Freezing one spin at a time: a lower bound for a C₁₄H₁₄ dianion with one hexagon in the Hubbard model

The neutral parent is C₁₄H₁₄, with the SMILES [CH2]C(=C)C(=C)c1cc([CH2])ccc1C=C. Its 14 carbons, numbered in that order, have one π orbital each, and the 14 bonds are 1–2–3, 4–5, 6–7–8–9, 10–11–12–13–14, 2–4, 4–6, 6–12 and 8–10. The Hamiltonian is H = −t Σ hᵢⱼ + U Σ nᵢ↑nᵢ↓, where hᵢⱼ = Σσ (c†ᵢσ cⱼσ + h.c.) hops along a bond. Here t = 1 and U = 6, so energies are in units of t.

We bound E₀, the lowest energy of this finite lattice model with 16 π electrons, from below using only 14×14 matrices.

Bounds are rounded outwards (lower ones down, upper ones up), unless marked “about”. Gaps and percentages come from the printed numbers.

The Hückel levels are ±2.352, ±1.887, ±1.585, ±1.152, ±0.860, ±0.574 and 0 (twice), so 16 free electrons close a shell below a gap of 0.574. Minimizing the one-body part and the interaction separately gives about −4.82. From above, the best determinant found, with Sᶻ = 1, gives 5.618 and a matrix-product state of bond dimension 200 gives E₀ ≤ 3.579, a correlation energy of 2.039.

Every multiplet has a state with eight electrons of each spin. Write H = H↑ + H↓, where H↑ has the up spins' one-body terms and half of the interaction. The down electrons don't move in H↑ (a Falicov–Kimball model), so its minimum is found by freezing them on eight atoms, raising those by 3, and filling the lowest eight levels. H↓ has the same minimum. There are 3,003 patterns, in 2,211 symmetry classes, and all were bounded in interval arithmetic in 0.2 s. These are the lowest eight and the highest two. A bond is cut if just one of its ends holds a frozen electron.

frozen on | equivalent patterns | bonds cut | moving electrons there | energy ≥
{2, 4, 5, 6, 8, 11, 12, 13} | 1 | 8 | 2.45 | 0.6944
{2, 4, 5, 6, 8, 10, 11, 13} | 1 | 9 | 2.48 | 0.7975
{2, 5, 6, 8, 10, 11, 12, 13} | 1 | 9 | 2.48 | 0.8014
{2, 5, 6, 7, 8, 11, 12, 13} | 1 | 9 | 2.48 | 0.8221
{2, 4, 5, 6, 7, 8, 11, 13} | 1 | 9 | 2.49 | 0.8269
{1, 2, 4, 6, 8, 11, 12, 13} | 2 | 8 | 2.43 | 0.8696
{2, 4, 5, 6, 8, 11, 12, 14} | 1 | 9 | 2.49 | 0.8757
{2, 4, 6, 7, 8, 11, 12, 13} | 1 | 7 | 2.46 | 0.8837
{1, 3, 5, 7, 9, 10, 11, 14} | 1 | 9 | 2.68 | 2.5862
{1, 3, 5, 7, 9, 10, 12, 14} | 1 | 12 | 2.80 | 2.6793

With {2, 4, 5, 6, 8, 11, 12, 13} frozen, the filled levels are −0.981, −0.611, −0.337, −0.316, −0.107, 0, 1.258 and 1.788, and the next is 3.144. Before rounding, the filled levels add up to the table's first energy, so E₀ ≥ 2×0.6944 = 1.3888. That closes 74% of the distance from −4.82 to the upper bound and leaves 107% of the correlation energy.

Nothing yet makes the frozen and the moving electrons share one density, as the two spins do at Sᶻ = 0 in any multiplet. Adding Σ wᵢ(nᵢ↑ − nᵢ↓) to H↑ and subtracting it from H↓ leaves H unchanged, and keeps the halves mirror images. A moving electron now pays wᵢ and a frozen one −wᵢ. The table gives mean densities per spin and atom for the pattern above, each rounded on its own, and tuned values of w, with w₁ = 0.

equivalent atoms | frozen | moving | trial state | w
1, 3 | 0 | 0.94 | 0.53 | 0
2 | 1 | 0.22 | 0.58 | −0.22
4 | 1 | 0.53 | 0.63 | −0.19
5 | 1 | 0.26 | 0.57 | −0.01
6 | 1 | 0.28 | 0.59 | −0.18
7 | 0 | 0.90 | 0.59 | −0.09
8 | 1 | 0.18 | 0.58 | −0.22
9 | 0 | 0.94 | 0.56 | 0.01
10 | 0 | 0.89 | 0.57 | −0.13
11 | 1 | 0.23 | 0.57 | −0.13
12 | 1 | 0.53 | 0.61 | −0.2
13 | 1 | 0.22 | 0.55 | −0.12
14 | 0 | 0.94 | 0.53 | −0.03

lowest patterns now | bonds cut | filled levels' sum ≥ | Σw over the pattern | energy ≥
{1, 5, 6, 7, 8, 10, 11, 13} | 8 | 0.4019 | −0.88 | 1.2819
{1, 4, 6, 7, 9, 12, 13, 14} | 6 | 0.4824 | −0.8 | 1.2824
{1, 5, 6, 7, 8, 10, 11, 14} | 7 | 0.4962 | −0.79 | 1.2862
{1, 4, 6, 7, 9, 10, 11, 12} | 7 | 0.3762 | −0.91 | 1.2862
{1, 2, 3, 6, 9, 11, 13, 14} | 8 | 0.6169 | −0.67 | 1.2869
{1, 4, 6, 7, 9, 11, 13, 14} | 9 | 0.5594 | −0.73 | 1.2894

So E₀ ≥ 2×1.2819 = 2.5638, and the gap shrinks by 54%, to 50% of the correlation energy. For other U and electron numbers N the same steps give:

U | N | a lowest pattern at w = 0 | bonds cut | E₀ ≥ | with tuned w | E₀ ≤ (determinant)
−4 | 16 | {1, 3, 4, 7, 9, 10, 12, 14} | 14 | −41.126 | −40.628 | −38.446
0.5 | 16 | {2, 4, 5, 6, 8, 11, 12, 13} | 8 | −14.850 | −14.570 | −14.474
2 | 16 | {2, 4, 5, 6, 8, 11, 12, 13} | 8 | −9.608 | −8.743 | −7.528
4 | 16 | {2, 4, 5, 6, 8, 11, 12, 13} | 8 | −3.744 | −2.626 | −0.057
8 | 16 | {2, 4, 5, 6, 8, 11, 12, 13} | 8 | 6.126 | 7.289 | 10.508
16 | 16 | {2, 4, 5, 6, 8, 11, 12, 13} | 8 | 23.503 | 24.362 | 27.538
6 | 14 | {1, 3, 5, 6, 8, 11, 13} | 13 | −6.960 | −6.960 | −4.495
6 | 18 | {2, 4, 6, 7, 8, 10, 11, 12, 13} | 5 | 11.284 | 12.813 | 16.116